7 repelling beads joined by 11 springs

Classical beads a to g move in a plane. Each of the springs ab, ac, ae, af, bc, cd, cg, de, dg, ef, eg has the energy r²/2, and each of the 21 pairs of beads adds −ln r, r being their distance. Springs can cross. Enclose the lowest energy E₀.

Bounds are rounded outwards (lower ones down, upper ones up), the best c down, and energies in other dimensions up. Unless stated otherwise, gaps come from the printed bounds.

For any w > 0, −ln r ≥ m(w) − wr²/2 with m = (1 + ln w)/2, and equality at w = 1/r². Giving each pair a weight w leaves Σ m(w) plus a quadratic form in the positions, with the matrix Ω = L − L(w), where L is the springs' graph Laplacian and L(w) that of the weights. So Ω ⪰ 0 proves E₀ ≥ Σ m(w).

Equal weights. The degrees are 4, 2, 4, 3, 4, 2, 3, and det(λ − L) = λ(λ − 4)(λ − 6)(λ² − 6λ + 7)². Its lowest nonzero root, 1.5858, must cover the eigenvalue 7w of L(w), so w = 0.2265 (rounded down) and E₀ ≥ −5.10.

Paths. There are 11, 10 pairs at graph distances D = 1, 2. Try w = c/D². By Cauchy–Schwarz a pair's r² is at most D times the sum of r² along a shortest path, so it loads each spring there by c/D, shared equally among such paths. The loads, divided by c, are
ac ae: 1 + (7/3)/2 = 2.1667
ab af bc ef: 1 + 2/2 = 2
cd cg de eg: 1 + (11/6)/2 = 1.9167
dg: 1
Loads up to 1 keep Ω ⪰ 0, so c ≈ 0.4615. The unrounded c gives m ≈ 0.1134, −0.5797 and E₀ ≥ −4.55. Testing Ω directly allows c = 0.5395, for −2.92.

Free weights. E is convex in the Gram matrix of the beads, so its minimum in 6 dimensions is easy to find, and its unrounded distances give the best w, here rounded down.
pairs | D | r | w | m | r in 2D
ab af | 1 | 1.438 | 0.483 | 0.1361 | 1.42
ac ae | 1 | 1.397 | 0.512 | 0.1653 | 1.38
bc ef | 1 | 1.449 | 0.476 | 0.1288 | 1.46
cd cg de eg | 1 | 1.412 | 0.501 | 0.1544 | 1.20–1.64
dg | 1 | 0.888 | 1.26 | 0.6156 | 0.78
ad ag | 2 | 2.216 | 0.203 | −0.2973 | 2.28
bd bg df fg | 2 | 2.803 | 0.127 | −0.5318 | 2.66–3.04
be cf | 2 | 2.617 | 0.146 | −0.4621 | 2.58
bf | 2 | 2.847 | 0.123 | −0.5478 | 2.81
ce | 2 | 1.668 | 0.359 | −0.0122 | 1.62
Ω has the diagonal 1.604, 0.518, 1.505, 0.281, 1.505, 0.518, 0.281, and exact elimination finds only the positive pivots 1.60, 0.351, 0.04, 0.03, 0.115, 0.002. So E₀ ≥ −2.12. Weights of 14 digits (<0.01 s) give −2.10, and with the best of 150 descents in 2D,
−2.10 ≤ E₀ ≤ −1.95.

Relative to the spring energy, which the virial theorem fixes at 10.5, the gap is 30% with equal weights, 25% with paths, 9.2% with the best c and 1.4% with free weights. The relaxed optimum spans 3 dimensions (numerically), with Σx² = 6.57, 5.44, 0.394 along its principal axes. The trial has Σx² = 6.99, 5.56. Of the gap, from unrounded values, 1.9% is the quadratic form Ω, and the tangents lose 98.1%, led by the rows of cd (70.6%), bd (14.0%) and dg (10.9%). The best energies found in 1D (1.76) and in 3D (−2.09) obey the same bound.